Band minimum with Rashba spin–orbit coupling and a Zeeman term, in a hexagonal lattice with plane group p31m

A spin-½ particle in the infinite plane has H = p² + 0.6 p₁σy − 0.6 p₂σx + 0.1 σz + V, where p₁ and p₂ are the components of −i∇ along ∇x and across it (on the side of ∇y), and

V = −0.6 C₁ − 0.4 C₂ + 0.1 C₃
C₁ = cos x + cos y + cos(x − y)
C₂ = cos 2x + cos 2y + cos(2x − 2y)
C₃ = sin(3x − 2y) + sin(3x − y) − sin(2x − 3y) − sin(2x + y) − sin(x − 3y) − sin(x + 2y)

The coordinates are the phases bᵢ·r of the cell's reciprocal basis, so ∇² = ∂x² + ∂x∂y + ∂y², with energies in units of ħ²b₁²/2m. Reciprocal vectors G = (h, j) have integer entries, and |G|² = h² + hj + j². Bound its least energy E₁ over all Bloch vectors.

Bounds are rounded outwards (lower ones down, upper ones up), and squared distances are rounded up. Percentages come from the printed numbers.

Term by term V ≥ −(0.6×3 + 0.4×3 + 0.1×6) = −3.6, and subdividing the cell proves V ≥ v = −3.01. First bound E₀, the least energy of p² + V, whose eigenfunction is positive and so fully symmetric.

function | t = p² | mean square
f₁ = 1 | 0 | 1
f₂ = cos x + cos y + cos(x − y) | 1 | 3/2
f₃ = cos(2x − y) + cos(x − 2y) + cos(x + y) | 3 | 3/2
f₄ = sin(2x − y) − sin(x − 2y) − sin(x + y) | 3 | 3/2
f₅ = cos 2x + cos 2y + cos(2x − 2y) | 4 | 3/2
f₆ = cos(3x − 2y) + cos(3x − y) + cos(2x − 3y) + cos(2x + y) + cos(x − 3y) + cos(x + 2y) | 7 | 3
f₇ = sin(3x − 2y) + sin(3x − y) − sin(2x − 3y) − sin(2x + y) − sin(x − 3y) − sin(x + 2y) | 7 | 3
f₈ = cos 3x + cos 3y + cos(3x − 3y) | 9 | 3/2
f₉ = sin(4x − 2y) − sin(2x − 4y) − sin(2x + 2y) | 12 | 3/2
f₁₀ = sin(4x − 3y) + sin(4x − y) − sin(3x − 4y) − sin(3x + y) − sin(x − 4y) − sin(x + 3y) | 13 | 3

C₁f₁ = f₂
C₂f₁ = f₅
C₃f₁ = f₇
Vf₁ = −0.6 f₂ − 0.4 f₅ + 0.1 f₇
C₁f₂ = (3/2) f₁ + f₂ + f₃ + (1/2) f₅
C₂f₂ = (1/2) f₂ + f₃ + (1/2) f₆ + (1/2) f₈
C₃f₂ = f₄ + (1/2) f₇ + f₉ + (1/2) f₁₀
Vf₂ = −0.9 f₁ − 0.8 f₂ − f₃ + 0.1 f₄ − 0.3 f₅ − 0.2 f₆ + 0.05 f₇ − 0.2 f₈ + 0.1 f₉ + 0.05 f₁₀

Orthogonal to f₁ and f₂, p² + V ≥ t + v ≥ 3 − 3.01 = −0.01. So E = −1.248 is a lower bound if the Schur complement of p² + V − E on f₁ and f₂ is nonnegative. Each other function lowers that by at most the product of its couplings over t + v − E, which leaves [[a, b], [b, c]], with
a = 1.248 − 0.24/2.238 − 0.03/5.238 ≥ 1.135
c = 2.172 − 1.515/1.238 − 0.135/2.238 − 0.1275/5.238 − 0.06/7.238 − 0.015/10.238 − 0.0075/11.238 ≥ 0.8531
|b| = |−0.9 − 0.18/2.238 − 0.015/5.238| ≤ 0.9833
As a > 0 and ac ≥ b², E₀ ≥ −1.248. From above, f₁ + u f₂ has energy (−1.8 u + 0.3 u²)/(1 + 1.5 u²), and u = 0.71 gives E₀ ≤ −0.641. More functions give −0.8995 ≤ E₀ ≤ −0.8994.

Without V the least energy is min [p² − √(0.36 p² + 0.01)] = −53/450, so E₁ ≥ −3.128. Multiplying the minimizing spinor plane wave by that eigenfunction gives E₁ ≤ E₀ − 53/450 ≤ −1.017. Completing squares, H = (p₁ + 0.3σy)² + (p₂ − 0.3σx)² − 0.18 + 0.1σz + V. A gauge field, even a matrix one, can't bring the kinetic energy below that of the spinor's modulus, so this diamagnetic inequality gives E₁ ≥ E₀ − 0.18 − 0.1 ≥ −1.180. Or give a share s of p² to the spin terms and the rest to V, and add the two parts' least energies. These rows include the best of s = 0.1, 0.2, …, 0.9:

s | spin part ≥ | lattice part ≥ | E₁ ≥
0.1 | −0.903 | −0.980 | −1.883
0.3 | −0.309 | −1.168 | −1.477
0.5 | −0.194 | −1.406 | −1.600

V's symmetries, with the spin turned to match and time reversed for each reflection, leave 1/6 of the zone, a quadrilateral with corners Γ = (0, 0), M = (1/2, 0), M′ = (0, 1/2) and K = (1/3, 1/3). Keep 218 spinor waves, and use H ≥ p² − 0.6 |p| − 3.11 on the rest, with |p| ≥ |G| − max |k|, in a Schur complement at energy 0.4, to get a lower matrix. Cut the domain into cells, and let μ be the lower matrix's least eigenvalue at k, which is at most the lowest band there. For any point c, μ − |k − c|² is concave in k, so its least value at the corners bounds the whole cell. With rounded entries, eight triangles give E₁ ≥ −1.169:

corners | μ there | c | squared distance to c | least difference
Γ, (0, 1/4), (1/6, 1/6) | −1.144, −1.145, −1.145 | (0.08, 0.09) | 0.022, 0.020, 0.021 | −1.166
Γ, (1/4, 0), (1/6, 1/6) | −1.144, −1.145, −1.145 | (0.09, 0.08) | 0.022, 0.020, 0.021 | −1.166
(0, 1/4), M′, (1/6, 1/6) | −1.145, −1.146, −1.145 | (0.08, 0.34) | 0.022, 0.020, 0.023 | −1.168
(1/12, 1/3), M′, K | −1.146, −1.146, −1.146 | (0.17, 0.42) | 0.023, 0.022, 0.021 | −1.169
(1/6, 1/6), (1/12, 1/3), K | −1.145, −1.146, −1.146 | (0.25, 0.25) | 0.021, 0.021, 0.021 | −1.167
(1/6, 1/6), (1/3, 1/12), K | −1.145, −1.146, −1.146 | (0.25, 0.25) | 0.021, 0.021, 0.021 | −1.167
(1/4, 0), M, (1/6, 1/6) | −1.145, −1.146, −1.145 | (0.34, 0.08) | 0.022, 0.020, 0.023 | −1.168
(1/3, 1/12), M, K | −1.146, −1.146, −1.146 | (0.42, 0.17) | 0.023, 0.022, 0.021 | −1.169

Ritz's value at K gives E₁ ≤ −1.14584. The slack is the distance to the best upper bound, as a share of E₀ − E₁ ≈ 0.246. Now bisect the worst cell repeatedly, each half keeping its parent's bound if that is better. Here the corner values and distances aren't rounded.

method | E₁ ≥ | slack | time
diamagnetic | −1.180 | 14% | –
sharing, s = 0.3 | −1.477 | 135% | –
two triangles | −1.229 | 34% | 75 ms
eight triangles | −1.167 | 8.6% | 0.4 s
30 triangles | −1.1516 | 2.3% | 1.8 s
120 triangles | −1.1471 | 0.51% | 7.2 s
500 triangles | −1.14600 | 0.065% | 31 s

So −1.14600 ≤ E₁ ≤ −1.14584. At Γ the band is at least −1.1437, so the minimum isn't there. The spin terms gain between 2.09 and 2.10 times what they do without V. At other couplings:

spin–orbit terms times | E₀ − E₁ | without V | a near-best k
0.5 | [0.136, 0.137] | 0.100 | (0, 0)
1 | [0.246, 0.247] | 0.118 | (0.33, 0.33)
1.5 | [0.427, 0.428] | 0.215 | (0.33, 0.33)